Anticommuting sets for a compass model on two tetrahedra that share a corner

Each site has a spin ½ with Pauli matrices X, Y, Z, and a string is a product of these. Enclose the lowest eigenvalue E₀ of
  (a) H = X₁X₂ + Y₁Y₃ + Z₁Z₄ + Z₂Z₃ + X₂X₄ + X₃X₄ + Y₄Y₅ + Z₄Z₆ + Y₄Y₇ + X₅X₆ + Z₅Z₇ + X₆X₇
  (b) H = −2Z₁Z₂ − 2Y₁Y₃ − X₁X₄ − 2X₂X₃ − Y₂Y₄ − 2Z₃Z₄ − Y₄Y₅ − Z₄Z₆ − X₄X₇ − X₅X₆ − Z₅Z₇ − Y₆Y₇

Bounds are rounded outwards (lower ones down, upper ones up). Percentages come from the rounded numbers as printed.

(a) Giving each term its own lowest eigenvalue, E₀ ≥ −12. These terms anticommute:
  X₁X₂ with Y₁Y₃, Z₁Z₄, Z₂Z₃
  Y₁Y₃ with Z₁Z₄, Z₂Z₃, X₃X₄
  Z₁Z₄ with X₂X₄, X₃X₄, Y₄Y₅, Y₄Y₇
  Z₂Z₃ with X₂X₄, X₃X₄
  X₂X₄ with Y₄Y₅, Z₄Z₆, Y₄Y₇
  X₃X₄ with Y₄Y₅, Z₄Z₆, Y₄Y₇
  Y₄Y₅ with Z₄Z₆, X₅X₆, Z₅Z₇
  Z₄Z₆ with Y₄Y₇, X₅X₆, X₆X₇
  Y₄Y₇ with Z₅Z₇, X₆X₇
  X₅X₆ with Z₅Z₇
  Z₅Z₇ with X₆X₇
A sum Σ aP of mutually anticommuting strings squares to Σ a², so it is at least −√(Σ a²). Splitting the terms into such groups,
  Z₂Z₃ + Y₁Y₃ + X₃X₄ ≥ −√(1 + 1 + 1) = −√3
  X₂X₄ + Z₁Z₄ ≥ −√(1 + 1) = −√2
  Y₄Y₅ + X₅X₆ + Z₄Z₆ ≥ −√(1 + 1 + 1) = −√3
  X₆X₇ + Z₅Z₇ + Y₄Y₇ ≥ −√(1 + 1 + 1) = −√3
  X₁X₂ ≥ −1
and E₀ ≥ −1 − √2 − 3√3 ≥ −7.6104.

Putting a = ⟨P⟩ gives Σ⟨P⟩² ≤ 1 on any such set. These inequalities can be added with weights, even where the sets overlap. The weighted sets
  4 × {X₁X₂, Y₁Y₃, Z₂Z₃}
  1 × {Y₁Y₃, Z₂Z₃, X₃X₄}
  2 × {Y₁Y₃, Z₁Z₄, X₃X₄}
  1 × {Z₁Z₄, X₂X₄, Y₄Y₅}
  1 × {Z₁Z₄, X₃X₄, Y₄Y₅}
  3 × {Y₄Y₅, Z₄Z₆, X₅X₆}
  1 × {Y₄Y₅, X₅X₆, Z₅Z₇}
  2 × {X₂X₄, Z₄Z₆, Y₄Y₇}
  1 × {Z₁Z₄, X₂X₄, Y₄Y₇}
  4 × {Y₄Y₇, Z₅Z₇, X₆X₇}
add up to 4⟨X₁X₂⟩² + 7⟨Y₁Y₃⟩² + 5⟨Z₁Z₄⟩² + 5⟨Z₂Z₃⟩² + 4⟨X₂X₄⟩² + 4⟨X₃X₄⟩² + 6⟨Y₄Y₅⟩² + 5⟨Z₄Z₆⟩² + 7⟨Y₄Y₇⟩² + 4⟨X₅X₆⟩² + 5⟨Z₅Z₇⟩² + 4⟨X₆X₇⟩² ≤ 20. By Cauchy–Schwarz, with each squared coupling divided by its coefficient in that sum,
  ⟨H⟩² ≤ 20·(1/4 + 1/7 + 1/5 + 1/5 + 1/4 + 1/4 + 1/6 + 1/5 + 1/7 + 1/4 + 1/5 + 1/4) = 1051/21,
so E₀ ≥ −7.0745.

For an upper bound, take these blocks side by side (unnormalized, with Z = 1 on ↑):
  3|↑↑↑⟩ − 7|↑↑↓⟩ − 4|↑↓↑⟩ + 5|↑↓↓⟩ + 5|↓↑↑⟩ − 4|↓↑↓⟩ − 7|↓↓↑⟩ + 3|↓↓↓⟩ on sites 1, 2 and 3, with ⟨Z₁⟩ = 0, ⟨X₂⟩ = −94/99, ⟨X₃⟩ = ⟨X₁X₂⟩ = −82/99, ⟨Y₁Y₃⟩ = −46/99, ⟨Z₂Z₃⟩ = −31/99
  |↑↑↑⟩ − 4|↑↑↓⟩ − 4|↑↓↑⟩ + 3|↑↓↓⟩ + 3|↓↑↑⟩ − 4|↓↑↓⟩ − 4|↓↓↑⟩ + |↓↓↓⟩ on sites 4, 5 and 7, with ⟨X₄⟩ = 19/21, ⟨Z₄⟩ = 0, ⟨X₅⟩ = ⟨X₇⟩ = −16/21, ⟨Y₄Y₅⟩ = ⟨Y₄Y₇⟩ = −8/21, ⟨Z₅Z₇⟩ = −11/21
  |↑⟩ + |↓⟩ on site 6, with ⟨X₆⟩ = 1, ⟨Z₆⟩ = 0
A term's mean is the product of its parts' means in the blocks. This gives ⟨H⟩ = −82/99 − 46/99 − 31/99 + (−94/99)·(19/21) + (−82/99)·(19/21) − 8/21 − 8/21 − 16/21 − 11/21 − 16/21 ≤ −6.0240.

Hence −7.0745 ≤ E₀ ≤ −6.0240, a gap of 17% of the trial energy's depth below the spectrum's mean (at 0). Numerically (uncertified) E₀ ≈ −6.6127, so the upper bound has 56% of the slack.

(b) Term by term, E₀ ≥ −16. These terms anticommute:
  Z₁Z₂ with Y₁Y₃, X₁X₄, X₂X₃, Y₂Y₄
  Y₁Y₃ with X₁X₄, X₂X₃, Z₃Z₄
  X₁X₄ with Y₂Y₄, Z₃Z₄, Y₄Y₅, Z₄Z₆
  X₂X₃ with Y₂Y₄, Z₃Z₄
  Y₂Y₄ with Z₃Z₄, Z₄Z₆, X₄X₇
  Z₃Z₄ with Y₄Y₅, X₄X₇
  Y₄Y₅ with Z₄Z₆, X₄X₇, X₅X₆, Z₅Z₇
  Z₄Z₆ with X₄X₇, X₅X₆, Y₆Y₇
  X₄X₇ with Z₅Z₇, Y₆Y₇
  X₅X₆ with Z₅Z₇, Y₆Y₇
  Z₅Z₇ with Y₆Y₇
Grouping the terms,
  −2Z₁Z₂ − 2X₂X₃ − 2Y₁Y₃ ≥ −√(4 + 4 + 4) = −2√3
  −X₁X₄ − 2Z₃Z₄ − Y₂Y₄ ≥ −√(1 + 4 + 1) = −√6
  −Y₄Y₅ − X₅X₆ − Z₄Z₆ ≥ −√(1 + 1 + 1) = −√3
  −X₄X₇ − Z₅Z₇ − Y₆Y₇ ≥ −√(1 + 1 + 1) = −√3
and E₀ ≥ −4√3 − √6 ≥ −9.3777.

The weighted sets
  5 × {Z₁Z₂, Y₁Y₃, X₁X₄}
  7 × {Y₁Y₃, X₂X₃, Z₃Z₄}
  5 × {Z₁Z₂, X₂X₃, Y₂Y₄}
  1 × {X₁X₄, Y₂Y₄, Z₃Z₄}
  4 × {Y₄Y₅, Z₄Z₆, X₅X₆}
  2 × {Z₃Z₄, Y₄Y₅, X₄X₇}
  2 × {X₅X₆, Z₅Z₇, Y₆Y₇}
  1 × {Z₄Z₆, X₄X₇, Y₆Y₇}
  3 × {X₄X₇, Z₅Z₇, Y₆Y₇}
add up to 10⟨Z₁Z₂⟩² + 12⟨Y₁Y₃⟩² + 6⟨X₁X₄⟩² + 12⟨X₂X₃⟩² + 6⟨Y₂Y₄⟩² + 10⟨Z₃Z₄⟩² + 6⟨Y₄Y₅⟩² + 5⟨Z₄Z₆⟩² + 6⟨X₄X₇⟩² + 6⟨X₅X₆⟩² + 5⟨Z₅Z₇⟩² + 6⟨Y₆Y₇⟩² ≤ 30. By Cauchy–Schwarz,
  ⟨H⟩² ≤ 30·(4/10 + 4/12 + 1/6 + 4/12 + 1/6 + 4/10 + 1/6 + 1/5 + 1/6 + 1/6 + 1/5 + 1/6) = 86,
so E₀ ≥ −√86 ≥ −9.2737.

For an upper bound, start from the uniform mixture with Z₁Z₂ = Z₃Z₄ = Z₄Z₆ = Z₅Z₇ = 1. With c = cos θ and s = sin θ, U = exp(iθG/2) has U†PU = cP + i·sPG if P anticommutes with G. Apply U in turn for
  G = Y₁X₃Z₄, c₁ = 15/17, s₁ = 8/17
  G = Z₁Y₂X₃, c₂ = 15/17, s₂ = −8/17
  G = Z₄X₆Y₇, c₃ = 15/17, s₃ = 8/17
  G = Z₄X₅Y₆, c₄ = 15/17, s₄ = −8/17
Only products of the fixed strings have nonzero means in the starting state, so ⟨Z₁Z₂⟩ = ⟨Z₃Z₄⟩ = c₁c₂ = 225/289, ⟨Y₁Y₃⟩ = s₁ = 8/17, ⟨X₁X₄⟩ = ⟨Y₂Y₄⟩ = ⟨Y₄Y₅⟩ = ⟨X₄X₇⟩ = 0, ⟨X₂X₃⟩ = −c₁s₂ = 120/289, ⟨Z₄Z₆⟩ = ⟨Z₅Z₇⟩ = c₃c₄ = 225/289, ⟨X₅X₆⟩ = −c₃s₄ = 120/289, ⟨Y₆Y₇⟩ = s₃ = 8/17. This gives ⟨H⟩ = −2·(225/289) − 2·(8/17) − 2·(120/289) − 2·(225/289) − 225/289 − 120/289 − 225/289 − 8/17 = −2118/289 ≤ −7.3287.

Hence −9.2737 ≤ E₀ ≤ −7.3287, a gap of 27% of the trial energy's depth below the spectrum's mean (at 0). Numerically E₀ ≈ −8.2401, so the lower bound has 53% of the slack.